A two-dimensional donor in a disc with a magnetic field and a flux line: local-energy bounds

In effective atomic units, H = ½(−i∇ + A)² − 1/r acts in the 2D continuum region r < 5, with ψ = 0 at r = 5. The vector potential A_φ = 0.05r + (1/3)/r describes a uniform field B = 0.1 and a line of 1/3 flux quanta at the centre. States go as e^(imφ). The wave function is regular at r = 0. Bound E, the lowest level with m = 1, from both sides. Levels are counted within that sector.

Bounds, including intermediate ones, are rounded outwards (lower ones down, upper ones up). Gaps and shortfalls come from the printed numbers.

Here ½(m/r + A_φ)² = (8/9)/r² + 1/15 + 0.00125r², so the kinetic energy has angular momentum 4/3. The terms 1/15 + 0.00125r² are at least 1/15. Removing the wall at r = 5 lowers every level, to the Coulomb level n = 4/3 + 1/2 = 11/6, so E ≥ −1²/(2·(11/6)²) + 1/15 ≥ −0.08210. A share 0.64 of the kinetic energy holds −1/r above its level n = 11/6, −(18/121)/0.64. The other 0.36 sees the empty cavity, whose lowest level exceeds 0.3655, so E ≥ 0.36·0.3655 − (18/121)/0.64 + 1/15 ≥ −0.03420. The tangent 1/r ≤ (55/72)/r² + 18/55 turns the empty cavity's Bessel order 4/3 into 1/2. That function's first positive zero exceeds 3.141, so E ≥ 3.141²/50 − 18/55 + 1/15 ≥ −0.06329.

Put r = 5x and write the radial function as r^(4/3) f(x). On 0 < x < 1,
  Hf = [−48x f″ − 176f′ − (480 − 160x − 75x³)f]/(2400x).
The boundary condition is f(1) = 0. If f > 0 inside, E lies between the extremes of the local energy e = Hf/f (Barta). For e to stay finite, f needs f′(0) = −(30/11)f(0) (the cusp) and f″(1) = −(11/3)f′(1).

For f = a₀ + a₁x + a₂x² + a₃x³ that means 30a₀ + 11a₁ = 0, a₀ + a₁ + a₂ + a₃ = 0 and 11a₁ + 28a₂ + 51a₃ = 0, so f = 253 − 690x + 639x² − 202x³ = (1 − x)(253 − 437x + 202x²). Then e = (85408 − 166880x + 51295x² − 32775x³ + 15150x⁴)/(607200 − 1048800x + 484800x²), which is least at x = 1 and greatest at x = 0, so −1.11 ≤ E ≤ 0.15.

Degree 5 allows:
  f = (1 − x)(110 − 190x + 150x² − 65x³ + 13x⁴) = 110 − 300x + 340x² − 215x³ + 78x⁴ − 13x⁵,
  f′ = −300 + 680x − 645x² + 312x³ − 65x⁴,
  f″ = 680 − 1290x + 936x² − 260x³,
  2400x·Hf = 9280x − 35760x² + 66010x³ − 70420x⁴ + 44220x⁵ − 18205x⁶ + 5850x⁷ − 975x⁸,
  e = (1856 − 5296x + 7906x² − 6178x³ + 2666x⁴ − 975x⁵ + 195x⁶)/(52800 − 91200x + 72000x² − 31200x³ + 6240x⁴).
Expand both polynomials in x^j(1 − x)^(6 − j):
j | numerator | denominator | ratio
0 | 1856 | 52800 | 0.0352
1 | 5840 | 225600 | 0.0259
2 | 9266 | 408000 | 0.0227
3 | 9606 | 400800 | 0.0240
4 | 6448 | 224640 | 0.0287
5 | 2103 | 67680 | 0.0311
6 | 174 | 8640 | 0.0201
The denominators are positive, so f has no other zero and e is a weighted mean of the ratios. Rows 6 and 0 prove 0.0201 ≤ E ≤ 0.0352.

Degree 9 does better:
  f = (1 − x)(8008 − 13832x + 11302x² − 6079x³ + 2805x⁴ − 1277x⁵ + 506x⁶ − 137x⁷ + 18x⁸) = 8008 − 21840x + 25134x² − 17381x³ + 8884x⁴ − 4082x⁵ + 1783x⁶ − 643x⁷ + 155x⁸ − 18x⁹,
  f′ = −21840 + 50268x − 52143x² + 35536x³ − 20410x⁴ + 10698x⁵ − 4501x⁶ + 1240x⁷ − 162x⁸,
  f″ = 50268 − 104286x + 106608x² − 81640x³ + 53490x⁴ − 27006x⁵ + 8680x⁶ − 1296x⁷,
  2400x·Hf = 504448x − 1375824x² + 1593400x³ − 1172400x⁴ + 815482x⁵ − 724071x⁶ + 625340x⁷ − 392710x⁸ + 167165x⁹ − 51105x¹⁰ + 11625x¹¹ − 1350x¹²,
  e = (504448 − 871376x + 722024x² − 450376x³ + 365106x⁴ − 358965x⁵ + 266375x⁶ − 126335x⁷ + 40830x⁸ − 10275x⁹ + 1350x¹⁰)/(19219200 − 33196800x + 27124800x² − 14589600x³ + 6732000x⁴ − 3064800x⁵ + 1214400x⁶ − 328800x⁷ + 43200x⁸).
Expand both polynomials in x^j(1 − x)^(10 − j):
j | numerator | denominator | ratio
0 | 504448 | 19219200 | 0.0262471
1 | 4173104 | 158995200 | 0.0262467
2 | 15579800 | 593217600 | 0.0262632
3 | 34490040 | 1313628000 | 0.0262556
4 | 50167642 | 1911600000 | 0.0262438
5 | 50134639 | 1910376000 | 0.0262433
6 | 34867364 | 1328205600 | 0.0262515
7 | 16659995 | 634646400 | 0.0262508
8 | 5236415 | 199567200 | 0.0262389
9 | 979347 | 37317600 | 0.0262436
10 | 82806 | 3153600 | 0.0262576
Rows 8 and 2, rounded outwards, prove 0.0262388 ≤ E ≤ 0.0262633. Subdivision sharpens that to 0.0262458 ≤ E ≤ 0.0262577, with e least near x = 0.82.

The next level in the sector is Δ ≈ 0.670 higher. Polynomials fitted to flatten e about a numerical solution's energy, checked exactly, give:
degree | lower | upper | gap/Δ | seconds
5 | 0.0225 | 0.0308 | 0.012 | 0.006
7 | 0.02618 | 0.02632 | 2.1e-4 | 0.01
9 | 0.0262487 | 0.0262499 | 1.8e-6 | 0.01
11 | 0.0262492985 | 0.0262493080 | 1.4e-8 | 0.02

At E ≈ 0.02625 the eigenfunction's series begins 1 − 2.73x + 3.14x² − 2.17x³ + 1.11x⁴ − 0.515x⁵, and f/8008 begins 1 − 2.73x + 3.14x² − 2.17x³ + 1.11x⁴ − 0.510x⁵. The printed f of degree 9 has ⟨r⟩ ≈ 2.520, against 2.520 for the eigenfunction (both uncertified). Its bounds are 1.8e-5 Δ apart, while its mean energy agrees with E to 1e-8 Δ. The comparison bounds fall short of the best upper bound by 0.16 Δ (free atom), 0.090 Δ (shared kinetic energy) and 0.13 Δ (inverse-square tangent).

Local-energy bounds on the lowest level at five values of m:
m | lower | upper
1 | 0.02624 | 0.02625
0 | −0.70066 | −0.70065
−1 | −0.38467 | −0.38466
−2 | −0.01076 | −0.01075
−3 | 0.26329 | 0.26330
So E lies above the lowest levels of m = 0, −1 and −2, and below every level of m = −3.